Pairing of 14 active protons in the orbits above ¹³²Sn: quasi-spin bounds

Above a frozen core, the model keeps four levels (g7/2, d5/2, d3/2, h11/2) at ε = 0, 1, 2.4, 2.8 MeV, with room for Ω = 4, 3, 2, 6 time-reversed pairs. All 14 protons are paired (seniority 0). With p_j pairs in level j, and S₊ = Σ S_j₊ creating a pair in any state,
H = 2 p₂ + 4.8 p₃ + 5.6 p₄ − G S₊S₋, G = 0.1 MeV.
Bound the lowest energy E in this sector.

Bounds are rounded outwards (lower ones down, upper ones up), and the terms that go into them to the safe side. Gaps come from the printed numbers, unless stated otherwise.

The levels are quasi-spins 2, 3/2, 1, 3, with S_j₊S_j₋ = p_j(Ω_j − p_j + 1). The Fermi sea p = (4, 3, 0, 0) gives E ≤ 6 − 0.1·(4·1 + 3·1) = 5.3. The total quasi-spin is ≤ 15/2, so its Casimir gives S₊S₋ ≤ 7·9 = 63 and E ≥ 6 − 0.1·63 = −0.3. The state φ that attains 63 fills each level to 7/15, and has energy (7/15)·49.2 − 6.3 ≤ 16.6600.

Schur complement. The state φ draws 7 of 15 places without replacement, so its energy variance is (7·8/14)·[246.24/15 − (49.2/15)²] ≤ 22.6304. Orthogonal to φ the quasi-spin is ≤ 13/2, so S₊S₋ ≤ 6·8 and H ≥ 6 − 0.1·48 = 1.2. The lower root of (16.66 − E)(1.2 − E) = 22.6304 gives E ≥ −0.1466.

Barta. No off-diagonal element of H is positive, so E is at least the least local energy Hψ/ψ of any ψ > 0. With the amplitude Π x_j^p_j on each placement of the 7 pairs, Hψ/ψ = Σ 2ε_j p_j − G[7 + (Σ p_j/x_j)(Σ (Ω_j − p_j) x_j)]. For x = 1, 1, 0.17, 0.15, the five lowest of the 55 fillings p and the highest are
(4, 3, 0, 0): 6 − 0.1·(7 + 7·1.24) ≥ 4.4320
(0, 0, 2, 5): 37.6 − 0.1·(7 + 45.09804·7.15) ≥ 4.6549
(0, 0, 1, 6): 38.4 − 0.1·(7 + 45.88236·7.17) ≥ 4.8023
(4, 2, 1, 0): 8.8 − 0.1·(7 + 11.88236·2.07) ≥ 5.6403
(4, 1, 2, 0): 11.6 − 0.1·(7 + 16.76471·2.9) ≥ 6.0382
(0, 3, 0, 4): 28.4 − 0.1·(7 + 29.66667·4.64) ≥ 13.9346
So E ≥ 4.4320.

Two-level pieces. Write H as a sum of three pieces, each with one step of the spectrum and a share of G, so that E is at least the sum of their minima. With q pairs above level k, a piece is tridiagonal in q, for two quasi-spins that Perron–Frobenius makes maximal.
k | piece | quasi-spins | q | lowest ≥
1 | 2 q − 0.0001 S₊S₋ | 2, 11/2 | 3 to 7 | 5.99689
2 | 2.8 q − 0.0998 S₊S₋ | 7/2, 4 | 0 to 7 | −1.09721
3 | 0.8 q − 0.0001 S₊S₋ | 9/2, 3 | 0 to 6 | −0.00211
Piece 1 has diagonal (5.9969, 7.9962, 9.9959, 11.996, 13.9965) and off-diagonal −0.0001·(√128, √210, √216, √140). Shifted by −5.99689, its pivots are 1.00×10⁻⁵, 1.87, 4.00, 6.00, 8.0 > 0.
Piece 2 has diagonal (−0.6986, 0.804, 2.7058, 5.0068, 7.707, 10.8064, 14.305, 18.2028) and off-diagonal −0.0998·(√56, √168, √270, √320, √300, √216, √98). Shifted by 1.09721, its pivots are 0.399, 0.502, 0.469, 0.375, 0.300, 1.94, 14.3, 19 > 0.
Piece 3 has diagonal (−0.0021, 0.797, 1.5965, 2.3964, 3.1967, 3.9974, 4.7985) and off-diagonal −0.0001·(√126, √240, √300, √288, √210, √96). Shifted by 0.00211, its pivots are 1.00×10⁻⁵, 0.673, 1.60, 2.40, 3.20, 4.00, 4.8 > 0.
Summing all three, E ≥ 4.8975.

Pair vibrations (RPA). Close the lowest two levels, with seven pairs and energy 6. Let b = S_j₋/√Ω_j above and S_j₊/√Ω_j below. Then b†b is at most the number of excitations and [b, b†] ≤ 1, so Bogoliubov's sum of squares for true bosons, if stable, still bounds H from below. The modes solve
4/z + 3/(z − 2) + 2/(4.8 − z) + 6/(5.6 − z) = 1/0.1.
At z = 2.5376 the left side is at most 1.57630 + 5.58036 + 0.88402 + 1.95925 < 1/0.1, so this chemical potential is stable, and the roots below that are ≤ 0.38994 and 2.5376. Their shifts from the closed levels give the zero-point energy, so E ≥ 6 − (0.38994 − 0) − (2.5376 − 2) ≥ 5.0724.

The projected BCS state (S₁₊ + 0.58 S₂₊ + 0.032 S₃₊ + 0.025 S₄₊)⁷|0⟩/7! has a squared norm of about 0.0410, the t⁷ coefficient of (1 + t)⁴ (1 + 0.3364 t)³ (1 + 0.001024 t)² (1 + 0.000625 t)⁶. It has ⟨p⟩ ≈ 3.98, 2.95, 0.0252, 0.0463 and, from unrounded values, Σ 2ε_j⟨p_j⟩ ≤ 6.281553 and ⟨S₊S₋⟩ ≥ 11.733489, so E ≤ 6.281553 − 0.1·11.733489 ≤ 5.10821. Barta's least and greatest local energies Hψ/ψ for a converged ψ > 0 (55 components, 9 ms) give 5.10428 ≤ E ≤ 5.10429, with ⟨p⟩ ≈ 3.98, 2.95, 0.0266, 0.0490. That upper bound is a gain of 0.19571 MeV on the sea, of which this projected state misses 2.0%.

The column G = 0.1 gives the gap from each lower bound above to 5.10429, as a share of that gain. The other two use their own gains, and retuned, unrounded bounds.
method | G = 0.025 | G = 0.1 | G = 0.4 | time
Casimir | 15650% | 2761% | 144% | <1 ms
Schur | 25691% | 2683% | 98% | <1 ms
Barta | 512% | 344% | 20% | 30 ms
two-level pieces | 60% | 106% | 10% | 40 ms
bosons | 1.5% | 16% | 71% | 40 ms